Building Bazley's bound for ¹A₁′, ³A₁′ and ³E′ in BH₃⁶⁺ (centred triangle, R = 2 bohr)

Two electrons move in the continuum around fixed nuclei: H(1), H(2) and H(3) form an equilateral triangle, at a distance R from B at its centre, where R = 2. In atomic units Ĥ = h₁ + h₂ + 1/r₁₂, with h = −∇²/2 − 5/r_B − 1/r_H(1) − 1/r_H(2) − 1/r_H(3). Energies omit the nuclear repulsion, 3·5/2 + 3·1/3.464 ≈ 8.366. The point group is D3h, with B at (0, 0, 0), H(1) at (2.00, 0, 0), H(2) at (−1.00, 1.73, 0) and H(3) at (−1.00, −1.73, 0). In each of the sectors ¹A₁′ (totally symmetric), ³A₁′ and ³E′ (transforming like x), the levels are E₀ ≤ E₁ ≤ …, with each multiplet counted once. Which configurations carry the lower bound on E₀?

Bounds are rounded outwards (lower ones down, upper ones up). Gaps and percentages come from the printed numbers.

The states of h below −1.49 are counted by the eigenvalues above 1 of its Birman–Schwinger kernel. Expanding that in 2024 Sturmians, with a bound on the rest, shows that eigenvalue number 31 is at most 0.961, so there are only 30: 7×a₁′ + 6×e′ + 4×a₂″ + 3×e″ + a₂′. Gaussian orbitals |i⟩ approximate those, and 3×e′ + 3×a₁′ + 2×a₂″ more, marked °, allow for correlation. Bounds on their residuals prove h ≥ Σ eᵢ|i⟩⟨i| − 1.49(1 − P), where P projects on all 41. These are the main ones used below, with their radius about the centre of charge, their mean inverse distance from each kind of centre (which shows where they sit) and their e:

orbital | √⟨r²⟩ | ⟨1/r_B⟩ | ⟨1/r_H(1)⟩ | e
1a₁′ | 0.346 | 5.00 | 0.50 | −14.002
1e′ | 1.12 | 1.23 | 0.53 | −4.681
2a₁′ | 1.30 | 1.24 | 0.52 | −4.645
2e′ | 2.0 | 0.66 | 0.65 | −3.119
3a₁′ | 2.1 | 0.69 | 0.62 | −2.961
3e′ | 2.1 | 0.65 | 0.45 | −2.663
4a₁′ | 2.3 | 0.64 | 0.39 | −2.514
5a₁′ | 2.5 | 0.47 | 0.47 | −2.064
4e′ | 2.7 | 0.45 | 0.40 | −1.836
6e′ | 3.7 | 0.41 | 0.32 | −1.640
7a₁′ | 3.9 | 0.40 | 0.29 | −1.565
7e′° | 2.2 | 0.91 | 0.59 | −0.883
8a₁′° | 2.2 | 1.14 | 0.52 | −0.617
9e′° | 0.86 | 3.24 | 0.53 | 2.384
10a₁′° | 0.77 | 7.53 | 0.52 | 3.653

Without repulsion a configuration has its bare energy, the sum of its e. A state with an electron outside P is only known to lie above −14.002 − 1.49 = −15.492, a ceiling on every bound from these orbitals. Bazley's projection restores part of the repulsion: by Cauchy–Schwarz, 1/r₁₂ is at least the operator that is (Q r₁₂ Q)⁻¹ on a set Q of configurations and 0 elsewhere, so that replacement lowers every level. A bound is set either by an eigenvalue of the matrix inside Q or by something left outside. Q starts from the lowest configuration. Each later step adds the lowest one outside if that holds the bound down, and otherwise the one that gains most at that step. The first few give a certificate: with their bare energies D on a diagonal and a rounded matrix M ≥ Q r₁₂ Q, completing squares in D + M⁻¹ − x leaves as many negative ones as there are eigenvalues below x. That is done with the exact M⁻¹ and shown rounded, without terms under 0.0005, and rounding M and x can leave it a little below the table's row for the same configurations. The conclusions use each table's last row, and not these short certificates.

¹A₁′ has 10·11/2 (a₁′⊗a₁′) + 9·10/2 (e′⊗e′) + 6·7/2 (a₂″⊗a₂″) + 3·4/2 (e″⊗e″) + 1·2/2 (a₂′⊗a₂′) = 128 configurations. From above, 64 correlated Gaussians give −25.0310, which leaves 2.9730 to recover from bare (1a₁′)².

added to Q | its bare energy | bound set by | E₀ ≥ | recovered
(1a₁′)² | −14.002 − 14.002 = −28.004 | Q's matrix | −25.719 | 76.9%
1a₁′ 2a₁′ | −14.002 − 4.645 = −18.647 | Q's matrix | −25.657 | 78.9%
1a₁′ 10a₁′° | −14.002 + 3.653 = −10.349 | Q's matrix | −25.584 | 81.4%
1a₁′ 3a₁′ | −14.002 − 2.961 = −16.963 | Q's matrix | −25.557 | 82.3%
1a₁′ 8a₁′° | −14.002 − 0.617 = −14.619 | Q's matrix | −25.529 | 83.2%
1a₁′ 4a₁′ | −14.002 − 2.514 = −16.516 | Q's matrix | −25.504 | 84.1%
1a₁′ 7a₁′ | −14.002 − 1.565 = −15.567 | Q's matrix | −25.467 | 85.3%
all 128 |  | Q's matrix | −25.258 | 92.4%

For the first three, with x = −25.594:

rows of M | rows of M⁻¹, to four decimals | diagonal of D + M⁻¹ − x
0.439  −0.126  −0.083 | 2.4289  0.2749  0.3812 | 0.0189
−0.126  1.242  −0.093 | 0.2749  0.8458  0.1703 | 7.7928
−0.083  −0.093  0.596 | 0.3812  0.1703  1.7575 | 17.0025

The quadratic form is about 17.003(v₃ + 0.022v₁ + 0.010v₂)² + 7.791(v₂ + 0.035v₁)² + 0.0009v₁². Outside Q nothing is below 1a₁′ 3a₁′ at −16.963, so E₀ ≥ −25.594, against the table's −25.584.

³A₁′ has 10·9/2 (a₁′⊗a₁′) + 9·8/2 (e′⊗e′) + 6·5/2 (a₂″⊗a₂″) + 3·2/2 (e″⊗e″) = 99 configurations. From above, 128 correlated Gaussians give −17.7582, which leaves 0.8888 to recover from bare 1a₁′ 2a₁′.

added to Q | its bare energy | bound set by | E₀ ≥ | recovered
1a₁′ 2a₁′ | −14.002 − 4.645 = −18.647 | Q's matrix | −17.853 | 89.3%
1a₁′ 4a₁′ | −14.002 − 2.514 = −16.516 | Q's matrix | −17.837 | 91.1%
1a₁′ 3a₁′ | −14.002 − 2.961 = −16.963 | Q's matrix | −17.822 | 92.8%
1a₁′ 8a₁′° | −14.002 − 0.617 = −14.619 | Q's matrix | −17.813 | 93.8%
1a₁′ 7a₁′ | −14.002 − 1.565 = −15.567 | Q's matrix | −17.803 | 95.0%
1a₁′ 10a₁′° | −14.002 + 3.653 = −10.349 | Q's matrix | −17.793 | 96.1%
1e′ 9e′° | −4.681 + 2.384 = −2.297 | Q's matrix | −17.787 | 96.8%
all 99 |  | Q's matrix | −17.766 | 99.1%

For the first three, with x = −17.823:

rows of M | rows of M⁻¹, to four decimals | diagonal of D + M⁻¹ − x
1.260  −0.272  −0.277 | 0.8387  0.0978  0.1088 | 0.0147
−0.272  2.136  0.177 | 0.0978  0.4831  −0.0296 | 1.7901
−0.277  0.177  1.976 | 0.1088  −0.0296  0.5240 | 1.3840

The quadratic form is about 1.790(v₂ + 0.055v₁ − 0.017v₃)² + 1.383(v₃ + 0.080v₁)² + 0.0005v₁². Outside Q nothing is below 1a₁′ 5a₁′ at −16.066, so E₀ ≥ −17.823, against the table's −17.822.

³E′ has 10·9 (a₁′⊗e′) + 9·8/2 (e′⊗e′) + 9·1 (e′⊗a₂′) + 6·3 (a₂″⊗e″) + 3·2/2 (e″⊗e″) = 156 configurations. From above, 128 correlated Gaussians give −17.6507, which leaves 1.0323 to recover from bare 1a₁′ 1e′.

added to Q | its bare energy | bound set by | E₀ ≥ | recovered
1a₁′ 1e′ | −14.002 − 4.681 = −18.683 | Q's matrix | −17.772 | 88.2%
1a₁′ 3e′ | −14.002 − 2.663 = −16.665 | Q's matrix | −17.751 | 90.3%
1a₁′ 2e′ | −14.002 − 3.119 = −17.121 | Q's matrix | −17.735 | 91.8%
1a₁′ 7e′° | −14.002 − 0.883 = −14.885 | Q's matrix | −17.727 | 92.6%
1a₁′ 6e′ | −14.002 − 1.640 = −15.642 | Q's matrix | −17.717 | 93.6%
1a₁′ 9e′° | −14.002 + 2.384 = −11.618 | Q's matrix | −17.708 | 94.4%
1e′ 2a₁′ | −4.681 − 4.645 = −9.326 | Q's matrix | −17.702 | 95.0%
all 156 |  | Q's matrix | −17.665 | 98.6%

For the first three, with x = −17.736:

rows of M | rows of M⁻¹, to four decimals | diagonal of D + M⁻¹ − x
1.098  −0.274  −0.261 | 0.9720  0.1254  0.1262 | 0.0250
−0.274  2.023  0.101 | 0.1254  0.5118  −0.0099 | 1.5828
−0.261  0.101  1.910 | 0.1262  −0.0099  0.5413 | 1.1563

The quadratic form is about 1.583(v₂ + 0.079v₁ − 0.006v₃)² + 1.156(v₃ + 0.110v₁)² + 0.0012v₁². Outside Q nothing is below 1a₁′ 4e′ at −15.838, so E₀ ≥ −17.736, against the table's −17.735.

Taking out of the full Q every configuration with an orbital of one symmetry lowers the bounds by:

orbitals | ¹A₁′ | ³A₁′ | ³E′
a₁′ | 2.746 (to bare (1a₁′)²) | 0.881 (to bare 1a₁′ 2a₁′) | 1.018 (to bare 1a₁′ 1e′)
e′ | 0.080 | 0.014 | 1.018 (to bare 1a₁′ 1e′)
a₂″ | 0.048 | 0.006 | 0.002
e″ | under 0.001 | under 0.001 | 0.002
a₂′ | under 0.001 | unused | under 0.001

The full bounds took 43 s. In the vector that attains each (uncertified), the slack comes from the projected repulsion and from replacing h by e. Those two parts reach from the unrounded bound up to that vector's own true energy, and so need not add up to the gap to the Gaussians' upper bound. That gap is also given relative to the ionization energy (the ion's ground energy, from a separate trial function, less this level's upper bound: −14.000 + 25.031 = 11.031 for ¹A₁′, −14.000 + 17.758 = 3.758 for ³A₁′, −14.000 + 17.650 = 3.650 for ³E′).

sector | leading weights | true − projected repulsion | ⟨h₁ + h₂⟩ − bare | gap
¹A₁′ | (1a₁′)² 0.992, 1a₁′ 2a₁′ 0.0038, 1a₁′ 10a₁′° 0.0012 | 2.8758 − 2.6515 = 0.2243 | 0.0199 | 0.2270 (2.1%)
³A₁′ | 1a₁′ 2a₁′ 0.978, 1a₁′ 3a₁′ 0.011, 1a₁′ 4a₁′ 0.0064 | 0.8390 − 0.8349 = 0.0041 | 0.0047 | 0.0078 (0.21%)
³E′ | 1a₁′ 1e′ 0.961, 1a₁′ 2e′ 0.022, 1a₁′ 3e′ 0.013 | 0.9524 − 0.9415 = 0.0109 | 0.0046 | 0.0143 (0.39%)